Extinction rate of a population with threshold infection, drift and triplet annihilation

Each site of an infinite chain is empty (0) or holds a particle (1). Strings of adjacent sites change as follows:
1 → 0 at rate 1
100 → 110, 001 → 011 and 101 → 111 at rate 0.75 each
01 → 10 at rate 0.75
111 → 000 at rate 1.5
Bound the gap α above the empty state: the supremum of the rates at which the mean particle number decays exponentially from every finite start.

Bounds are rounded outwards (lower ones down, upper ones up). The percentage width comes from the printed bounds.

Let [w] count the occurrences of a pattern w, with * for any site, and let a prime denote the expected rate of change. Empty sites can be eliminated, as in [10] = [1] − [11]. Then
[1]′ = 0.5[1] − 1.5[11] − 0.75[1*1] − 3.75[111]
[11]′ = 1.5[1] − 4.25[11] + 0.75[1*1] − 3[111] − 3[1111]
[1*1]′ = 2.25[11] − 3.5[1*1] − 3[111] + 2.25[1**1] − 2.25[1*11] − 0.75[11*1] − 1.5[1111] − 1.5[1*111] − 1.5[111*1]
[111]′ = 1.5[11] + 0.75[1*1] − 7.5[111] + 0.75[11*1] − 3[1111] − 3[11111]

Lower bounds. These equations need not close. It is enough to find a combination F, at least a multiple of the particle number, with F′ ≤ −γF in every finite configuration; then α ≥ γ.
- F = [1] has F′ = 0.5[1] − 1.5[11] − 0.75[1*1] − 3.75[111]. On the configurations 1, 11, 101, 111, 1001, 1011, 1101, 1111, −F′/F is −0.50, 0.25, −0.13, 2.00, −0.50, 0.25, 0.25, 2.88. In general −F′ + 0.5F = 1.5[11] + 0.75[101] + 4.5[111] ≥ 0, which does not show decay.
- F = 50[1] − 18[11] = 32[1] + 18[01] has F′ = −2[1] + 1.5[11] − 51[1*1] − 133.5[111] + 54[1111]. On the configurations 1, 11, 101, 111, 1001, 1011, 1101, 1111, −F′/F is 0.04, 0.03, 0.55, 1.64, 0.04, 0.42, 0.42, 2.18. In general −F′ − 0.03F = 0.02[1] + 0.48[010] + 51[101] + 130.02[111] + 54[0111] ≥ 0, so α ≥ 0.03.
- F = 20[1] − 10[11] − 6[1*1] + 3[111] = 7[1] + 7[01] + 6[001] + 3[011] has F′ = −5[1] + 3.5[11] + 0.75[1*1] − 49.5[111] − 13.5[1**1] + 13.5[1*11] + 6.75[11*1] + 30[1111] + 9[1*111] + 9[111*1] − 9[11111]. On the configurations 1, 11, 101, 111, 1001, 1011, 1101, 1111, −F′/F is 0.25, 0.22, 0.27, 1.53, 0.59, 0.24, 0.40, 1.60. In general −F′ − 0.21F = 0.1[1] + 0.7[010] + 0.51[101] + 2.93[111] + 34.5[0111] + 13.5[1001] + 9[00111] + 6.75[01101] + 9[01111] + 2.25[11100] ≥ 0, so α ≥ 0.21.

Upper bounds. Ending the process once its particles span more than 3 sites only speeds the decay. The shapes 1, 11, 101, 111 then have the generator G = [[−2.5,1.5,0,0], [2,−4.25,0.75,1.5], [2,0.75,−5.75,0.75], [0,2,1,−6.75]]. The vector f = (42, 41, 27, 19) has −Gf = (43.5, 41.5, 26.25, 19.25) ≤ 1.04f, so α ≤ 1.04. Widths 2, 4, 6, 9, 12 with f optimized give 1.44, 0.789, 0.605, 0.527, 0.5066 (the last in 5 s).

An F with F′ ≥ −γF likewise gives α ≤ γ. Linear programs over the patterns up to each length, verified in integers, give:
length | α ≥ | α ≤ | seconds
1 | fails (≈ −0.50) | 5.50 | 0.2
2 | 0.0336 | 1.82 | 0.2
3 | 0.243 | 1.24 | 0.2
4 | 0.437 | 0.792 | 0.3
5 | 0.478 | 0.648 | 0.4
6 | 0.492 | 0.580 | 0.7
8 | 0.4984 | 0.528 | 12

So 0.4984 ≤ α ≤ 0.5066, a width of 1.6% of the upper bound. Of the lengths tried, 2 is the first to prove exponential extinction.